The binding threshold of a well with an algebraic tail in five dimensions

(a) A particle in five dimensions has H = −∇² + V with V = gP and P = 1/(1 + r²)² − 4/(1 + r²)⁴ (ħ²/2m = 1). Enclose the coupling g* > 0 above which it has a negative level.
(b) As in (a), with P = 1/(1 + r²)² − 5/(1 + r²)⁴.

Bounds are rounded outwards (lower ones down, upper ones up). Gaps and percentages come from the rounded numbers as printed.

(a) A lowest bound state would be nodeless, and so lie among radial states. Here ∇²ψ = ψ″ + 4ψ′/r, with weight r⁴. Put y = 1/(1 + r²) ∈ (0, 1], so that y′ = −2ry², r² = 1/y − 1 and P = y² − 4y⁴. For real W(r), integrating ‖ψ′ + Wψ‖² by parts gives H = A†A + U, with A = d/dr + W and U = V + div W − W², where div W = W′ + 4W/r. As A†A ≥ 0, H ≥ inf U, and a number lies under U if the difference can be written with no negative term. If U ≥ 0 at some g, nothing binds there or at any smaller g.

At g = 18, W = r(7y/3 + 26y²/3) has
  div W = 7y + 40y²/3 + 104y³/3 and W² = 49y/9 + 35y² + 104y³/3 − 676y⁴/9
  U = 14y/9 − 11y²/3 + 28y⁴/9 = y(y − 2/3)²(58/27 + 28y/9) + 2y(y − 59/108)² + 23y/5832 ≥ 0
so g* ≥ 18.

Take ψ = φ = y⁴. Averaging over the normalized φ², ⟨yⁿ⁺¹⟩/⟨yⁿ⟩ = (2n + 11)/(2(n + 8)), so ⟨y⟩ = 11/16, ⟨y²⟩ = 143/288 and ⟨y⁴⟩ = 221/768. Then
  kinetic = ⟨64y − 64y²⟩ = 44 − 286/9 = 110/9
  potential/g = ⟨y² − 4y⁴⟩ = 143/288 − 221/192 = −377/576
so it binds once g > (110/9)/(377/576) = 7040/377, and g* ≤ 7040/377 < 18.68.

So 18.00 ≤ g* ≤ 18.68, a gap of 3.7% of g* itself. Numerically (uncertified) g* ≈ 18.265. On the same scale the lower bound misses it by 1.5%, and the upper by 2.3%.

(b) Put y = 1/(1 + r²) ∈ (0, 1], so that y′ = −2ry², r² = 1/y − 1 and P = y² − 5y⁴.

At g = 25/2, W = r(5y/2 + 15y²/2) has
  div W = 15y/2 + 25y²/2 + 30y³ and W² = 25y/4 + 125y²/4 + 75y³/4 − 225y⁴/4
  U = 5y/4 − 25y²/4 + 45y³/4 − 25y⁴/4 = y(1 − y)[5(y − 1/2)² + 5y²/4] ≥ 0
so g* ≥ 25/2.

Take ψ = (1 + 2y)φ with φ = y³. Averaging over the normalized φ², ⟨yⁿ⁺¹⟩/⟨yⁿ⟩ = (2n + 7)/(2(n + 6)), so ⟨y⟩ = 7/12, ⟨y²⟩ = 3/8, ⟨y³⟩ = 33/128, ⟨y⁴⟩ = 143/768, ⟨y⁵⟩ = 143/1024 and ⟨y⁶⟩ = 221/2048. Then
  kinetic = ⟨36y + 156y² + 64y³ − 256y⁴⟩ = 21 + 117/2 + 33/2 − 143/3 = 145/3
  potential/g = ⟨y² + 4y³ − y⁴ − 20y⁵ − 20y⁶⟩ = 3/8 + 33/32 − 143/768 − 715/256 − 1105/512 = −5731/1536
so it binds once g > (145/3)/(5731/1536) = 74240/5731, and g* ≤ 74240/5731 < 12.96.

So 12.50 ≤ g* ≤ 12.96, a gap of 3.6% of g* itself. Numerically (uncertified) g* ≈ 12.678. On the same scale the lower bound misses it by 1.4%, and the upper by 2.2%.